The order of the low levels of He₄⁶⁺ (60° rhombus, R = 1.25 bohr)

Two electrons move in the continuum around fixed nuclei: He(1), He(2), He(3) and He(4) go round a rhombus of side R, whose angle at He(1) is 60°, where R = 1.25. In atomic units Ĥ = h₁ + h₂ + 1/r₁₂, with h = −∇²/2 − 2/r_He(1) − 2/r_He(2) − 2/r_He(3) − 2/r_He(4). Energies omit the nuclear repulsion, 5·4/1.25 + 4/2.165 ≈ 17.848. The point group is D2h, with He(1) at (1.08, 0, 0), He(2) at (0, 0.63, 0), He(3) at (−1.08, 0, 0) and He(4) at (0, −0.63, 0). Levels are numbered 1¹Ag, 2¹Ag, … in each sector. How much of their order can be proved?

Bounds are rounded outwards (lower ones down, upper ones up). Gaps come from the printed numbers.

The states of h below −1.58 are counted by the eigenvalues above 1 of its Birman–Schwinger kernel. Expanding that in 2024 Sturmians, with a bound on the rest, shows that eigenvalue number 29 is at most 0.967, so there are only 28: 7×ag + 5×b₃u + 5×b₂u + 4×b₁u + 2×b₁g + 2×b₂g + 2×b₃g + au. Gaussian orbitals |i⟩ approximate those, and b₃u + 2×ag + b₁g + b₂u + b₂g + b₃g more allow for correlation. Bounds on their residuals prove h ≥ Σ eᵢ|i⟩⟨i| − 1.58(1 − P), where P projects on all 35. These are the main ones used below, with their radius about the centre of charge, their mean inverse distance from each kind of centre (which shows where they sit) and their e:

orbital | √⟨r²⟩ | ⟨1/r_He(1)⟩ | ⟨1/r_He(2)⟩ | e
1ag | 0.844 | 0.98 | 1.44 | −7.550
1b₃u | 1.18 | 1.38 | 0.86 | −5.984
1b₂u | 0.993 | 0.77 | 1.59 | −5.759
2ag | 1.30 | 1.31 | 0.98 | −4.832
1b₁u | 1.3 | 0.72 | 0.87 | −4.298
3ag | 1.8 | 0.61 | 0.75 | −3.429
1b₁g | 1.6 | 0.72 | 0.74 | −3.322
1b₂g | 1.7 | 0.69 | 0.63 | −3.089

Without repulsion a configuration has its bare energy, the sum of its e. A state with an electron outside P is only known to lie above −7.550 − 1.58 = −9.130, a ceiling on every bound from these orbitals. Bazley's projection restores part of the repulsion: by Cauchy–Schwarz, 1/r₁₂ is at least the operator that is (Q r₁₂ Q)⁻¹ on a set Q of configurations and 0 elsewhere, so that replacement lowers every level. Here Q holds all 1225 products, and the true Ĥ in the same space gives upper bounds (63 s). Each gap is relative to the level's distance below the one-electron ion at −7.548.

level | leading configuration (uncertified) | its bare energy | lower | upper | gap
1¹Ag | (1ag)² 98% | −7.550 − 7.550 = −15.100 | −14.055 | −13.995 | 0.93%
1³B₃u | 1ag 1b₃u 99% | −7.550 − 5.984 = −13.534 | −12.839 | −12.821 | 0.34%
1¹B₃u | 1ag 1b₃u 98% | −7.550 − 5.984 = −13.534 | −12.547 | −12.465 | 1.7%
1³B₂u | 1ag 1b₂u over 99% | −7.550 − 5.759 = −13.309 | −12.544 | −12.522 | 0.44%
1¹B₂u | 1ag 1b₂u 96% | −7.550 − 5.759 = −13.309 | −12.152 | −12.045 | 2.4%
1³Ag | 1ag 2ag over 99% | −7.550 − 4.832 = −12.382 | −11.661 | −11.622 | 0.96%
2¹Ag | 1ag 2ag 74% | −7.550 − 4.832 = −12.382 | −11.626 | −11.576 | 1.2%
1³B₁u | 1ag 1b₁u 99% | −7.550 − 4.298 = −11.848 | −11.142 | −11.110 | 0.90%
1¹B₁u | 1ag 1b₁u 97% | −7.550 − 4.298 = −11.848 | −11.020 | −10.943 | 2.3%
3¹Ag | (1b₃u)² 75% | −5.984 − 5.984 = −11.968 | −11.012 | −10.885 | 3.8%
1³B₁g | 1b₃u 1b₂u over 99% | −5.984 − 5.759 = −11.743 | −11.008 | −10.982 | 0.76%
1¹B₁g | 1b₃u 1b₂u 95% | −5.984 − 5.759 = −11.743 | −11.000 | −10.968 | 0.94%
4¹Ag | (1b₂u)² 78% | −5.759 − 5.759 = −11.518 | −10.550 | −10.454 | 3.3%
2³Ag | 1ag 3ag 98% | −7.550 − 3.429 = −10.979 | −10.385 | −10.364 | 0.75%
5¹Ag | 1ag 3ag 80% | −7.550 − 3.429 = −10.979 | −10.291 | −10.240 | 1.9%
2³B₃u | 1b₃u 2ag 99% | −5.984 − 4.832 = −10.816 | −10.244 | −10.218 | 0.97%
2³B₁g | 1ag 1b₁g 98% | −7.550 − 3.322 = −10.872 | −10.238 | −10.216 | 0.82%
2¹B₁g | 1ag 1b₁g 93% | −7.550 − 3.322 = −10.872 | −10.175 | −10.123 | 2.0%
1¹B₂g | 1ag 1b₂g 90% | −7.550 − 3.089 = −10.639 | −10.052 | −10.029 | 0.93%
1³B₂g | 1ag 1b₂g 97% | −7.550 − 3.089 = −10.639 | −10.049 | −10.025 | 0.97%

The same calculation puts every other level at −9.928 or above, so exactly 11·1 + 9·3 = 38 states lie lower, counting each level's spin and spatial degeneracy. The proved order is 1¹Ag < 1³B₃u < {1¹B₃u, 1³B₂u} < 1¹B₂u < {1³Ag, 2¹Ag} < 1³B₁u < {1¹B₁u, 3¹Ag, 1³B₁g, 1¹B₁g} < 4¹Ag < 2³Ag < {5¹Ag, 2³B₃u, 2³B₁g} < 2¹B₁g < {1¹B₂g, 1³B₂g}, with chains of overlapping enclosures in braces. Within braces, 5¹Ag lies below 2³B₁g. Repulsion puts 1³B₁u below 3¹Ag, although 1ag 1b₁u starts 0.120 above (1b₃u)².

Separate Temple–Lehmann bounds with correlated Gaussians narrow 1¹Ag to [−14.001701, −14.001576], 1³B₃u to [−12.8227979, −12.8227074], 1³B₂u to [−12.524070, −12.523969], 1³B₁g to [−10.98459, −10.98436] and 2³B₁g to [−10.22018, −10.21964].

Where one configuration makes up at least half of both a triplet and a singlet of the same symmetry, the best of these enclosures test Hund's rule. The means are those of the pure configuration in each spin:

configuration | levels | ⟨r₁₂⟩ | ⟨1/r₁₂⟩ | singlet − triplet | lower level
1ag 1b₃u | 1³B₃u, 1¹B₃u | 1.56, 1.13 | 0.728, 1.14 | [0.2757074, 0.3577979] | triplet
1ag 1b₂u | 1³B₂u, 1¹B₂u | 1.42, 0.979 | 0.799, 1.37 | [0.371969, 0.479070] | triplet
1ag 2ag | 1³Ag, 2¹Ag | 1.47, 1.39 | 0.769, 1.02 | [−0.004, 0.085] | undecided
1ag 1b₁u | 1³B₁u, 1¹B₁u | 1.52, 1.32 | 0.757, 0.963 | [0.090, 0.199] | triplet
1b₃u 1b₂u | 1³B₁g, 1¹B₁g | 1.47, 1.45 | 0.773, 0.834 | [−0.01564, 0.01659] | undecided
1ag 3ag | 2³Ag, 5¹Ag | 1.83, 1.78 | 0.640, 0.772 | [0.073, 0.145] | triplet
1ag 1b₁g | 2³B₁g, 2¹B₁g | 1.71, 1.69 | 0.680, 0.763 | [0.04464, 0.09718] | triplet
1ag 1b₂g | 1³B₂g, 1¹B₂g | 1.81, 1.79 | 0.640, 0.688 | [−0.027, 0.020] | undecided